A gap from dropping squares of the density: 5 electrons in 4 orbitals of HOO···CH₃···AlH₂ with C 2.62 Å from O5 and 2.07 Å from Al

The reacting complex HOO···CH₃···AlH₂, with C 2.62 Å from O5 and 2.07 Å from Al, in a straight line. Its heavy atoms lie in the xy plane. We keep 5 electrons in 4 localized ROHF/6-31G* orbitals of the doublet, and freeze the other 36. Filled in the mean field: 1 = pz(O5), 2 = σ(C–Al). Half filled: 3 = p(O5). Empty: 4 = σ*(C–Al).
H = Σ h_pq E_pq + ½ Σ (pq|rs) (E_pq E_rs − δ_qr E_ps), where E_pq = a†_p↑ a_q↑ + a†_p↓ a_q↓. It is defined by these rounded integrals, in millihartree, with h_pq = h_qp and (pq|rs) = (qp|rs) = (rs|pq). Any others are small, and are set to zero.
h11 = −2403, h22 = −1496, h33 = −2383, h44 = −814, h23 = −99, h24 = −156, h34 = 40
(11|11) = 810, (11|22) = 166, (11|33) = 724, (11|44) = 143, (22|22) = 538, (22|33) = 174, (22|44) = 408, (33|33) = 799, (33|44) = 149, (44|44) = 357
(13|13) = 40, (23|23) = 6, (24|24) = 88, (34|34) = 2
(11|23) = 42, (11|24) = 26, (11|34) = −21, (22|23) = −30, (22|24) = 75, (33|23) = 47, (33|24) = 28, (33|34) = −24, (44|23) = −21, (44|24) = 43, (44|34) = 1
(12|13) = 3, (13|14) = −1, (23|24) = −2, (23|34) = −2, (24|34) = −7

The aim is a proved window on the lowest doublet level of one symmetry, with a gap that comes from an operator below H whose levels can be written down. The exact low levels and their states were computed first, by diagonalization. No proof relies on them, but they were used to pose the problem, and help to choose the symmetry, where to start, which bounds to try or keep and when to stop. A ket such as |2udu⟩ is the normalized, spin-adapted configuration with those occupations n1, n2, …, where u and d are single electrons that raise and lower the running spin by ½ (Condon–Shortley phases, creators in orbital order). Numbers are shown rounded, so 0.00 need not be exactly zero, and bounds are rounded outwards. Any number whose inputs aren't all shown comes from unrounded values, and a list of the lowest or largest may stop within a tie.

Setting up
Every term of H conserves the parity of n1. E₁ ≤ E₂ ≤ … are the levels of H on the 11 doublet configurations of 5 electrons with n1 even.
Measure energies from ⟨22u0|H|22u0⟩ = 2h11 + 2h22 + h33 + (11|11) + (22|22) + 4(11|22) + 2(11|33) + 2(22|33) − (13|13) − (23|23) = −2·2403 − 2·1496 − 2383 + 810 + 538 + 4·166 + 2·724 + 2·174 − 40 − 6 = −6419. The mean field of |22u0⟩, F_pq = h_pq + Σ_r n_r [(pq|rr) − ½(pr|rq)], has F11 = −557, F22 = −455, F33 = −233.5, F44 = 348, F23 = −24.5 and F34 = −11.
The lowest diagonal energies:
  |22u0⟩ at 0
  ⟨2udu|H|2udu⟩ = F44 − F22 − (22|44) + 1.5(23|23) + ½(24|24) = 348 + 455 − 408 + 1.5·6 + ½·88 = 448 (σ → σ*)
  ⟨2u20|H|2u20⟩ = F33 − F22 + ½(33|33) − (22|33) + ½(23|23) = −233.5 + 455 + ½·799 − 174 + ½·6 = 450 (σ → p(O5))
  |2uud⟩ at 526, |220u⟩ at 833, |022u⟩ at 892

A trial state for E₁
Let ψ be the normalized lowest state in a trial space of selected configurations, with the mean μ (an upper bound), the residual r = (H − μ)ψ and the variance σ² = |r|². Select |22u0⟩. Then μ = 0.0 and σ² = 7810. Adding a configuration f, with residual r and Δ = H_ff − μ, should lower μ by the second-order gain √(Δ²/4 + r²) − Δ/2 ≈ r²/Δ. Each addition cancels its share of σ², but brings new residuals.
Candidates to add:
  |20u2⟩ (σ² → σ*²): r = 88, Δ = 1045, gain 7.4, share 99.2%
Add it. Then μ = −7.36 and σ² = 153. If the first level is E and the second is at least β > μ, then ⟨(H − E)(H − β)⟩ ≥ 0 gives Temple's bound E ≥ μ − σ²/(β − μ), whose last term is the loss.

Dropping every square
For any occupations ν, put ρ_pp = n_p − ν_p and, for p < q, ρ_pq = E_pq + E_qp. With a and b running over these pairs, H = c + Σ u_a ρ_a + W, where W = ½ Σ (a|b) ρ_a ρ_b and u_pq = h_pq + Σ_r [ν_r (pq|rr) − ½(pr|rq)]. Any part of W with a positive definite matrix is a sum of squares and can be dropped, as in Onsager's argument.
Take ν from |22u0⟩, so that u_pq = F_pq + ½ Σ_r (ν_r − 1)(pr|rq):
  u11 = −557 + ½(810) = −152
  u22 = −455 + ½(538 − 88) = −230
  u33 = −233.5 + ½(40 + 6 − 2) = −211.5
  u44 = 348 + ½(88 − 357) = 213.5
  u23 = −34.5, u24 = 16, u34 = −13
There W has the mean ½ Σ (pq|pq)⟨ρ_pq²⟩ = ½·40 + ½·6 + 88 + ½·2 = 112, so c = −112. The rounded matrix (a|b) is positive definite, by an exact check, once 0.5 is added to each (pq|pq) with p < q. As ρ_pq² ≤ 4, this shows that W ≥ −½·0.5·4·6 = −6. That leaves the one-electron operator 857.5 + Σ u_pq E_pq. Rotating the orbitals within each symmetry to diagonalize u turns its diagonal into −152.0, −256.5, −186.0 and 214.6. The lowest fillings in this sector:
  2210, one doublet: 857.5 − 2·152.0 − 2·256.52 − 186.04 = −145.6
  2120, one doublet: −145.6 + 256.5 − 186.0 = −75.1
  0221, one doublet: −145.6 + 2·152.0 − 186.04 + 214.55 = 186.9
So E₁ ≥ −146 and E₂ ≥ −76. With β = −76, which isn't above μ, there's no bound yet.

Keeping the Coulomb terms
For a diagonal bound, keep back C = ½κ Σ (pp|qq) ρ_pp ρ_qq − ½η Σ ρ_pp² from W, and borrow ½ε ρ_pq² for each p < q, with ε large enough that the rest is positive definite given Σ ρ_pp = 0. Since ρ_pq is at most m = 2 − |n_p + n_q − 2| in size, H is at least the diagonal B = c + Σ u_pp ρ_pp + C − Σ |u_pq| m − ½ε Σ m². Scan 21 pairs of κ and η. With β for level 2 of B, these rows have the best pair and some others:
  κ = 0 and η = 0: ε = 0.5, β = −173
  κ = 0.5 and η = 40: ε = 5.5, β = 7
  κ = 0.8 and η = 10: ε = 26.5, β = 27
  κ = 0.8 and η = 20: ε = 24, β = 36
  κ = 0.8 and η = 40: ε = 21, β = 38.6
  κ = 0.8 and η = 80: ε = 16, β = 36
  κ = 0.8 and η = 160: ε = 10.5, β = −3
  κ = 1 and η = 40: ε = 150, β = −921
With κ = 0.8 and η = 40, an exact check allows ε = 21, and B is lowest in this sector for these occupations:
  2210, one doublet: −112 + 0 + 0 − 79.5 − 115.5 = −307
  2111, two doublets: −112 + 443.5 − 8.4 − 127 − 157.5 = 38.6
  2120, one doublet: −112 + 18.5 + 355.6 − 76.5 − 115.5 = 70.1
So E₁ ≥ −307 and E₂ ≥ 38. With β = 38, E₁ ≥ −7.359 − 152.9/45.36 = −10.73.
Keeping squares within bonds was also tried, and gives β = −88 (computed), so it isn't used. Treating the lowest few configurations exactly was also tried, and gives β = 374 in the best try (computed), but the simpler bounds above are kept.

Improving the trial state for E₁
Candidates to add:
  |2uud⟩: r = −0.083·38 + 0.997·1.22 = −1.94, Δ = 533, gain 0.0071, share 2%
  |2udu⟩: r = −0.997·2.12 − 0.0833·24.75 = −4.18, Δ = 455, gain 0.038, share 11%
  |2u02⟩ (σ p(O5) → σ*²): r = 0.997·7 + 0.083·53 = 11.4, Δ = 1295, gain 0.10, share 85%
Add |2u02⟩, the best one of these for the window. Then μ = −7.46 and σ² = 23.6. So E₁ ≥ −7.459 − 23.6/45.5 = −7.98. Instead, |2uud⟩ gives μ = −7.37, σ² = 147, E₁ ≥ −10.62; |2udu⟩ gives μ = −7.40, σ² = 133.2, E₁ ≥ −10.34. From here, aim for a window of at most 0.1 on E₁.
The largest |r| are 4.2 on |2udu⟩, 2.0 on |2uud⟩ and 1.0 on |022u⟩. This step's goal is to bring the window on E₁ below 0.092. Of the cuts on |r| that were tried (3 and 1), take the highest that meets the goal. Add all above 3, which takes the trial space from three to four configurations. Then μ = −7.498 and σ² = 2.92. So E₁ ≥ −7.4979 − 2.92/45.5 = −7.563.

Result
So E₁ lies in [−7.563, −7.497], a window of 0.066. Diagonalization gives E₁ = −7.5026 and E₂ = 374 (computed).
Temple's loss with each β, for the states with σ² = 153 and 2.92:
  no squares kept, β = −76: no bound
  Coulomb terms, β = 38: 3.4 and 0.064
  the exact E₂, β = 374: 0.40 and 0.0077

A second case: 5 electrons in 5 orbitals of HOO···CH₃···AlH₂ with C 1.46 Å from O5 and 4.15 Å from Al

The reacting complex HOO···CH₃···AlH₂, with C 1.46 Å from O5 and 4.15 Å from Al, in a straight line. Bond lengths in Å: C–H4 1.08. We keep 5 electrons in 5 localized ROHF/6-31G* orbitals of the doublet, and freeze the other 36. Filled in the mean field: 1 = sp(O5), 2 = σ(C–H4). Half filled: 3 = sp(Al). Empty: 4 = p(Al), 5 = σ*(C–H4).
Now H has these integrals:
h11 = −2396, h22 = −2057, h33 = −834, h44 = −649, h55 = −1154, h12 = 15, h13 = 4, h15 = −3, h23 = 16, h24 = 8, h25 = −66, h34 = −9, h35 = 18, h45 = 7
(11|11) = 899, (11|22) = 250, (11|33) = 104, (11|44) = 89, (11|55) = 257, (22|22) = 708, (22|33) = 162, (22|44) = 128, (22|55) = 641, (33|33) = 366, (33|44) = 287, (33|55) = 159, (44|44) = 312, (44|55) = 127, (55|55) = 632
(12|12) = 1, (15|15) = 3, (23|23) = 1, (25|25) = 156, (34|34) = 33
(11|12) = 7, (11|13) = −8, (11|15) = 24, (11|23) = −4, (11|24) = −2, (11|25) = 35, (11|35) = −3, (11|45) = −1, (22|12) = −9, (22|13) = 1, (22|15) = −12, (22|23) = −12, (22|24) = −6, (22|34) = 4, (22|35) = −8, (33|13) = 2, (33|15) = −1, (33|23) = 3, (33|24) = 1, (33|25) = −2, (33|35) = 5, (44|13) = 1, (44|15) = −1, (44|23) = 2, (44|24) = 1, (44|25) = −3, (44|35) = 4, (44|45) = 1, (55|12) = −7, (55|13) = 1, (55|15) = −10, (55|23) = −10, (55|24) = −5, (55|25) = −12, (55|34) = 4, (55|35) = −7
(12|15) = 1, (12|25) = −4, (23|25) = −2, (25|34) = −3, (25|35) = −3, (25|45) = −2, (34|45) = 1

The aim is a proved window on the lowest doublet level, with a gap that comes from an operator below H whose levels can be written down. Again the exact levels and states were used to pose the problem, and help to choose where to start, which bounds to try or keep and when to stop.

Setting up
E₁ ≤ E₂ ≤ … are the levels of H on the 75 doublet configurations of 5 electrons.
Measure energies from ⟨22u00|H|22u00⟩ = 2h11 + 2h22 + h33 + (11|11) + (22|22) + 4(11|22) + 2(11|33) + 2(22|33) − 2(12|12) − (23|23) = −2·2396 − 2·2057 − 834 + 899 + 708 + 4·250 + 2·104 + 2·162 − 2 − 1 = −6604. The mean field of |22u00⟩ has F11 = −894, F22 = −688.5, F33 = −120, F44 = 55.5, F55 = 642 and F12 = 13, with the rest at most 5 in size.
The lowest diagonal energies:
  |22u00⟩ at 0
  ⟨220u0|H|220u0⟩ = F44 − F33 + ½(33|33) − (33|44) + ½(34|34) = 55.5 + 120 + ½·366 − 287 + ½·33 = 88 (sp(Al) → p(Al))
  ⟨2u200|H|2u200⟩ = F33 − F22 + ½(33|33) − (22|33) + ½(23|23) = −120 + 688.5 + ½·366 − 162 + ½ = 590 (σ → sp(Al))
  |2udu0⟩ at 617.5, |2uud0⟩ at 648.5

A trial state for E₁
Select |22u00⟩. Then μ = 0.0 and σ² = 24390.
Candidates to add:
  |20u02⟩ (σ² → σ*²): r = 156, Δ = 1749, gain 14, share 99.8%
Add it. Then μ = −13.8 and σ² = 62.8.

Dropping every square
Take ν from |22u00⟩, so that u_pq = F_pq + ½ Σ_r (ν_r − 1)(pr|rq):
  u11 = −894 + ½(899 + 1 − 3) = −445.5
  u22 = −688.5 + ½(1 + 708 − 156) = −412
  u33 = −120 + ½(1 − 33) = −136
  u44 = 55.5 + ½(−312) = −100.5
  u55 = 642 + ½(3 + 156 − 632) = 405.5
  u12 = 12, u13 = −5, u15 = 15, u23 = −7, u24 = −3.5, u25 = 7.5, u34 = −1, u35 = 2.5, u45 = 4.5
There W has the mean ½ Σ (pq|pq)⟨ρ_pq²⟩ = 3 + ½ + 156 + ½·33 = 176, so c = −176. The rounded matrix (a|b) is positive definite, by an exact check, once 1 is added to each (pq|pq) with p < q. As ρ_pq² ≤ 4, this shows that W ≥ −½·1·4·10 = −20. That leaves the one-electron operator 1655 + Σ u_pq E_pq. Rotating the orbitals to diagonalize u turns its diagonal into −449.5, −408.6, −135.8, −100.5 and 405.9. The lowest fillings in this sector:
  22100, one doublet: 1655 − 2·449.55 − 2·408.6 − 135.8 = −197.1
  22010, one doublet: −197.1 + 135.8 − 100.5 = −161.8
  21200, one doublet: −197.06 + 408.6 − 135.76 = 75.8
So E₁ ≥ −198 and E₂ ≥ −162. With β = −162, which isn't above μ, there's no bound yet.

Keeping squares within bonds
To keep more, split the orbitals into pieces, and keep back from W some squares within single pieces. Borrow ½ε ρ_pq² for each pair across pieces, with ε the least whole number that makes the rest positive definite given Σ ρ_pp = 0. For such a pair u ρ_pq − ½ε ρ_pq² ≥ −(|u| + ε) m, where m can be n_p + n_q, 2 or 4 − n_p − n_q, and we take these for ν_p + ν_q below, at and above 2. What remains is a sum of independent pieces, whose levels add.
The pieces are (2,5), orbital 1, orbital 3 and orbital 4. With nothing kept, ε = 1 and level 2 is β = −219, with no electrons in orbital 3 and one electron in orbital 4. Each round scans a grid of multiples for each square, and a grid of changes to all of them at once. Each row is the best of one scan.
Changing these multiples of squares, with any others as they were (a negative one is borrowed):
  65ρ25²: ε = 2, β = −112
  −100(ρ22 + ρ55)²: ε = 1, β = −219
  −100ρ11²: ε = 1, β = −219
  25ρ33²: ε = 1, β = −194
  25ρ44²: ε = 1, β = −194
  60ρ25², 25(ρ22 + ρ55)², 25ρ11², 25ρ33² and 25ρ44²: ε = 3, β = −82
Keep 60ρ25², 25(ρ22 + ρ55)², 25ρ11², 25ρ33² and 25ρ44². Level 2 then has no electrons in orbital 3 and one electron in orbital 4.
Changing these multiples of squares:
  65ρ25²: ε = 3, β = −74
  −100(ρ22 + ρ55)²: ε = 2, β = −70
  −100ρ11²: ε = 2, β = −70
  10ρ33²: ε = 2, β = −85
  10ρ44²: ε = 2, β = −85
Keep −100(ρ22 + ρ55)². Level 2 then has no electrons in orbital 3 and one electron in orbital 4. Another round finds nothing worth keeping.
Keeping 60ρ25² − 100(ρ22 + ρ55)² + 25ρ11² + 25ρ33² + 25ρ44², an exact check allows ε = 2. The pairs across pieces take c to −248.5 and the u_pp to −424.5, −389, −127.5, −110 and 394.5. Each piece's levels, for 0, 1, 2, … electrons:
  (2,5): 378; 349, 1133; singlets 111, 1023, 1696 and triplet 783.5; 354, 1138; 389
  orbital 1: 949; 449.5; 0
  orbital 3: 152.5; 0; −102.5
  orbital 4: 0; −85; −120
The lowest sums that can be a doublet:
  nothing excited: −248.5 + 110.8 + 0 + 0 + 0 = −137.7
  no electrons in orbital 3 and one electron in orbital 4: −248.5 + 110.8 + 0 + 152.5 − 85 = −70.2
  no electrons in (2,5), two electrons in orbital 3 and one electron in orbital 4: −248.5 + 378 + 0 − 102.5 − 85 = −58.0
So E₁ ≥ −138 and E₂ ≥ −71. With β = −71, which isn't above μ, there's no bound yet.

Keeping the Coulomb terms
Scan 21 pairs of κ and η. With β for level 2 of B, these rows have the best pair and some others:
  κ = 0 and η = 0: ε = 1, β = −228.5
  κ = 0.5 and η = 0: ε = 1.5, β = −207.5
  κ = 0.5 and η = 5: ε = 1.5, β = −212.5
  κ = 0.5 and η = 10: ε = 1.5, β = −217.5
  κ = 0.5 and η = 20: ε = 1.5, β = −227.5
  κ = 0.5 and η = 40: ε = 1.5, β = −247.5
  κ = 0.8 and η = 0: ε = 6, β = −237
With κ = 0.5 and η = 0, an exact check allows ε = 1.5, and B is lowest in this sector for these occupations:
  22100, one doublet: −176 + 0 + 0 − 67.5 − 15 = −258.5
  22010, one doublet: −176 + 35.5 + 26 − 78 − 15 = −207.5
  21200, one doublet: −176 + 276 + 187.5 − 67 − 15 = 205.5
So E₁ ≥ −259 and E₂ ≥ −208. With β = −208, which isn't above μ, there's no bound yet.

Giving the squares back to the lowest configurations
On |22u00⟩ and |220u0⟩, B is −258.5 and −207.5, whereas H_ff is 0 and 88. On the rest, B ≥ 205. Of four such sets of lowest configurations that were tried, this one best combines a wide gap with a small matrix.
Let i and j run over a model space, and on the span of the other configurations let H be at least a diagonal matrix with entries b_f > e. Completing the square in their amplitudes folds them into the effective Hamiltonian M_ij = H_ij − Σ_f H_if H_fj/(b_f − e) (Löwdin's partitioning). As H − e has no more negative eigenvalues than M − e, and M falls as e rises, level k is at least the lesser of e and M's k-th eigenvalue.
Fold into |22u00⟩ and |220u0⟩, with b_f = B_f and e = 70. This e is a round value near the best one, which was found numerically. The largest terms:
  |2200u⟩: couplings −2, 5; H_ff = 786, b_f − e = 390
  |2udu0⟩: couplings 0.71, −2.8; H_ff = 617.5, b_f − e = 155.5
  |2uu0d⟩: couplings −1.2, 3.7; H_ff = 923, b_f − e = 494.5
  |20u02⟩: couplings 156, 0; H_ff = 1749, b_f − e = 1368.5
  |200u2⟩: couplings 0, 156; H_ff = 1840, b_f − e = 1432.5
Then:
  M11 = 0 − 156²/1368.5 − 3.7²/553.5 − 2²/390 − … = −18
  M22 = 88 − 156²/1432.5 − 5²/390 − 2.8²/155.5 − … = 71
  M12 = −1 + 2·5/390 + 0.71·2.8/155.5 + 1.2·3.7/494.5 + … = −1
M's lower triangle:
  |22u00⟩: −18
  |220u0⟩: −1, 71
Its eigenvalues are −18 and 71. So E₂ ≥ 70. With β = 70, E₁ ≥ −13.805 − 62.8/83.8 = −14.56.

Improving the trial state for E₁
Candidates to add:
  |220u0⟩: r = −0.996 = −0.996, Δ = 102, gain 0.0097, share 2%
  |2200u⟩: r = −0.996·2 − 0.088·2 = −2.17, Δ = 800, gain 0.0059, share 7%
  |2uu0d⟩ (σ → σ*): r = −0.996·1.225 − 0.088·13.5 = −2.41, Δ = 937, gain 0.0062, share 9%
  |2ud0u⟩: r = −0.996·0.71 − 0.088·7.8 = −1.4, Δ = 783, gain 0.0025, share 3%
  |2u0ud⟩ (σ sp(Al) → p(Al) σ*): r = 0.996·3.674 − 0.088·3.67 = 3.34, Δ = 1027, gain 0.011, share 18%
  |2u0du⟩: r = 0.996·2.12 − 0.088·2.1 = 1.93, Δ = 871, gain 0.0043, share 6%
  |2u002⟩ (σ sp(Al) → σ*²): r = 0.996·3 + 0.088·9 = 3.78, Δ = 1639, gain 0.0087, share 23%
  |2020u⟩ (σ² → sp(Al) σ*): r = 0.996·2 + 0.0882·10 = 2.874, Δ = 1514, gain 0.0055, share 13%
  |02u02⟩ (sp(O5)² → σ*²): r = 0.996·3 − 0.088 = 2.9, Δ = 3595, gain 0.0023, share 13%
Add all but |220u0⟩, |2ud0u⟩ and |2u0du⟩, the best six of these for the window. Then μ = −13.845 and σ² = 7.85. So E₁ ≥ −13.8447 − 7.85/83.8 = −13.939. Choosing by gain gives μ = −13.8517, σ² = 17.7, E₁ ≥ −14.063.

Result
The states that were shown but not kept give E₁ ≤ −13.851. So E₁ lies in [−13.939, −13.851], a window of 0.088. Diagonalization gives E₁ = −13.8636 and E₂ = 74 (computed).
Temple's loss with each β, for the states with σ² = 62.8 and 7.85:
  no squares kept, β = −162: no bound
  squares within bonds, β = −71: no bound
  Coulomb terms, β = −208: no bound
  folding, β = 70: 0.75 and 0.094
  the exact E₂, β = 74.1: 0.71 and 0.089